Shifting the density of four strictly correlated dipoles on 9 sites of a triangular lattice

A finite lattice model has four dipoles, at most one per site. Along two unit vectors at 60°, the sites are A (1,0), B (2,0), C (3,0), D (0,1), E (2,1), F (3,1), G (1,2), H (2,2), J (1,3):

   A B C
  D   E F
     G H
      J

The dipolar pair energy 200/r³ is rounded to w = 200, 38, 25, 11, 7 at squared distances r² = 1, 3, 4, 7, 9. For 0 ≤ x ≤ 0.7 the mean occupations are ρ = A 1 − x, B 0.6, C 0.7 − x, D 0.6, E 0.2 + x, F 0.3, G 0.3, H 0.3, J x. A plan is a mixture of configurations (lists of occupied sites) with these means, and V(x) is the least mean repulsion of any plan.

The pair energies are
    B   C   D   E   F   G   H   J
A 200  25 200  38  11  25  11   7
B     200  38 200  38  38  25  11
C          11 200 200  25  38  11
D              25   7  38  11  11
E                 200 200 200  38
F                      38 200  25
G                         200 200
H                             200

Lower bounds. For a potential u on the sites, let c be the least of repulsion minus summed u over the 126 configurations. Averaging over a plan gives V(x) ≥ c + Σ u_i ρ_i(x), a line of slope u_E + u_J − u_A − u_C. Each u below is optimal at the stated x, and a configuration that attains c is in brackets.
1. At x = 0, u = (379, 406, 217, 203, 248, 54, 59, 45, 0) has c = 513 − 1061 = −548 (ABCG) and Σuρ = 993.3 − 348x, so V ≥ 445.3 − 348x.
2. At x = 0.7, u = (13, 193, 154, 0, 504, 176, 355, 338, 162) has c = 324 − 860 = −536 (ACGH) and Σuρ = 598.1 + 499x, so V ≥ 62.1 + 499x.
3. Lines 1 and 2 cross at x ≈ 0.45, where u = (188, 202, 45, 35, 238, 45, 67, 176, 0) has c = 350 − 502 = −152 (ABFG) and Σuρ = 495.7 + 5x, so V ≥ 343.7 + 5x.
4. Lines 1 and 3 cross at x ≈ 0.29, where u = (351, 378, 203, 180, 379, 177, 58, 176, 0) has c = 494 − 1108 = −614 (ABEJ) and Σuρ = 1027 − 175x, so V ≥ 413 − 175x.
5. Lines 2 and 3 cross at x ≈ 0.57, where u = (162, 176, 1, 13, 342, 23, 193, 176, 0) has c = 499 − 707 = −208 (ABGH) and Σuρ = 462.1 + 179x, so V ≥ 254.1 + 179x.
6. Lines 1 and 4 cross at x ≈ 0.19, where u = (365, 392, 203, 194, 244, 42, 58, 41, 0) has c = 485 − 992 = −507 (ABDH) and Σuρ = 949.8 − 324x, so V ≥ 442.8 − 324x.
7. Lines 3 and 4 cross at x ≈ 0.39, where u = (333, 347, 190, 180, 379, 172, 81, 176, 0) has c = 350 − 933 = −583 (ABFG) and Σuρ = 986.7 − 144x, so V ≥ 403.7 − 144x.
8. Lines 3 and 5 cross at x ≈ 0.51, where u = (188, 202, 45, 35, 364, 45, 193, 176, 0) has c = 350 − 628 = −278 (ABFG) and Σuρ = 558.7 + 131x, so V ≥ 280.7 + 131x.
9. Lines 1 and 6 cross at x ≈ 0.10, where u = (366, 393, 204, 194, 244, 42, 58, 41, 0) has c = 454 − 963 = −509 (ABCJ) and Σuρ = 952.1 − 326x, so V ≥ 443.1 − 326x.
10. Lines 3 and 7 cross at x ≈ 0.40, where u = (192, 206, 49, 39, 238, 45, 67, 176, 0) has c = 350 − 510 = −160 (ABFG) and Σuρ = 507.3 − 3x, so V ≥ 347.3 − 3x.
11. Lines 5 and 8 cross at x ≈ 0.55, where u = (170, 184, 9, 17, 346, 27, 193, 176, 0) has c = 350 − 574 = −224 (ABFG) and Σuρ = 484.9 + 167x, so V ≥ 260.9 + 167x.

Upper bounds. At both ends, and wherever the highest line changes, a plan attains it:
x = 0: 0.2 ABCG + 0.2 ABDF + 0.2 ACDE + 0.2 ACDH + 0.1 ABCH + 0.1 ABFG costs 0.2·513 + 0.2·494 + 0.2·499 + 0.2·296 + 0.1·499 + 0.1·350 = 445.3.
Lines 1 and 9, x = 2.2/22 = 0.1: 0.3 ABFG + 0.3 ACDE + 0.1 ABCJ + 0.1 ABDH + 0.1 ACDH + 0.1 BCDH costs 0.3·350 + 0.3·499 + 0.1·454 + 0.1·485 + 0.1·296 + 0.1·323 = 410.5.
Lines 9 and 6, x = 0.3/2 = 0.15: 0.3 ABFG + 0.25 ACDE + 0.15 ACDH + 0.1 ABEJ + 0.1 BCDH + 0.05 ABDH + 0.05 BCDJ costs 0.3·350 + 0.25·499 + 0.15·296 + 0.1·494 + 0.1·323 + 0.05·485 + 0.05·282 = 394.2.
Lines 6 and 4, x = 29.8/149 = 0.2: 0.3 ABFG + 0.2 ACDE + 0.2 ACDH + 0.1 ABEJ + 0.1 BCDH + 0.1 BDEJ costs 0.3·350 + 0.2·499 + 0.2·296 + 0.1·494 + 0.1·323 + 0.1·323 = 378.
Lines 4 and 7, x = 9.3/31 = 0.3: 0.3 ABFG + 0.2 ACDH + 0.2 BDEJ + 0.1 ACDE + 0.1 ACEJ + 0.1 BDEH costs 0.3·350 + 0.2·296 + 0.2·323 + 0.1·499 + 0.1·319 + 0.1·499 = 360.5.
Lines 7 and 10, x = 56.4/141 = 0.4: 0.2 ABFG + 0.2 ACEJ + 0.2 BDEJ + 0.1 ACDH + 0.1 ADEH + 0.1 BDEH + 0.1 BDFG costs 0.2·350 + 0.2·319 + 0.2·323 + 0.1·296 + 0.1·485 + 0.1·499 + 0.1·197 = 346.1.
Lines 10 and 3, x = 3.6/8 = 0.45: 0.2 ACEJ + 0.2 BDEJ + 0.15 ABFG + 0.15 ADEH + 0.1 BDEH + 0.1 BDFG + 0.05 ACGH + 0.05 BDFJ costs 0.2·319 + 0.2·323 + 0.15·350 + 0.15·485 + 0.1·499 + 0.1·197 + 0.05·324 + 0.05·130 = 345.95.
Lines 3 and 8, x = 63/126 = 0.5: 0.3 BDEJ + 0.1 ABFG + 0.1 ACEJ + 0.1 ACGH + 0.1 ADEH + 0.1 AEFJ + 0.1 BDEH + 0.1 BDFG costs 0.3·323 + 0.1·350 + 0.1·319 + 0.1·324 + 0.1·485 + 0.1·319 + 0.1·499 + 0.1·197 = 346.2.
Lines 8 and 11, x = 19.8/36 = 0.55: 0.4 BDEJ + 0.15 ACGH + 0.15 AEFJ + 0.1 BDEH + 0.05 ABFG + 0.05 ADEH + 0.05 AEFG + 0.05 BDFG costs 0.4·323 + 0.15·324 + 0.15·319 + 0.1·499 + 0.05·350 + 0.05·485 + 0.05·512 + 0.05·197 = 352.75.
Lines 11 and 5, x = 6.8/12 = 17/30: 0.4 BDEJ + 1/6 AEFJ + 2/15 ACGH + 0.1 BDEH + 1/15 AEFG + 1/15 BDFG + 1/30 ABGH + 1/30 ADEH costs 0.4·323 + (1/6)·319 + (2/15)·324 + 0.1·499 + (1/15)·512 + (1/15)·197 + (1/30)·499 + (1/30)·485 = 5333/15.
Lines 5 and 2, x = 192/320 = 0.6: 0.4 BDEJ + 0.2 AEFJ + 0.1 ACGH + 0.1 AEFG + 0.1 BDEH + 0.1 BDGH costs 0.4·323 + 0.2·319 + 0.1·324 + 0.1·512 + 0.1·499 + 0.1·350 = 361.5.
x = 0.7: 0.4 BDEJ + 0.2 AEGH + 0.1 AEFJ + 0.1 BDEH + 0.1 BFGJ + 0.1 DEFJ costs 0.4·323 + 0.2·674 + 0.1·319 + 0.1·499 + 0.1·350 + 0.1·306 = 411.4.
Mixing neighbouring plans attains it in between, so V is exact throughout. Its greatest sag below its end-to-end chord is 79.83, and relative to that the largest gap was 73% with 2 lines, 22% with 3, 12% with 4, 3.3% with 5 or 6, 2.4% with 7, 0.47% with 8 or 9 and 0.19% with 10.

At a kink two potentials are optimal, so their difference stops a combination of counts n from fluctuating:
x | slope | in every optimal plan
0.1 | −348 → −326 | 13n(J) + 12n(G) + 9n(EH) + 4n(D) + n(F) = 13, and also n(DFJ) = 1
0.15 | −326 → −324 | n(ABC) = 2
0.2 | −324 → −175 | 149n(EFH) + 14n(CGJ) = 163
0.3 | −175 → −144 | 23n(G) − 5n(F) − 13n(C) − 18n(A) − 31n(B) = −31, and also n(BC) = 1
0.4 | −144 → −3 | 141n(HJ) + 127n(G) + 14n(F) = 141, and also n(FHJ) = 1
0.45 | −3 → 5 | n(ABCD) = 2
0.5 | 5 → 131 | n(EG) = 1
0.55 | 131 → 167 | n(GHJ) − n(C) = 1
17/30 | 167 → 179 | 2n(GHJ) + n(DEF) = 4
0.6 | 179 → 499 | 311n(A) + 175n(D) + 145n(B) + 9n(CF) = 320, and also n(AB) = 1
For any bias b between 179 and 499, V(x) − bx is least at x = 0.6.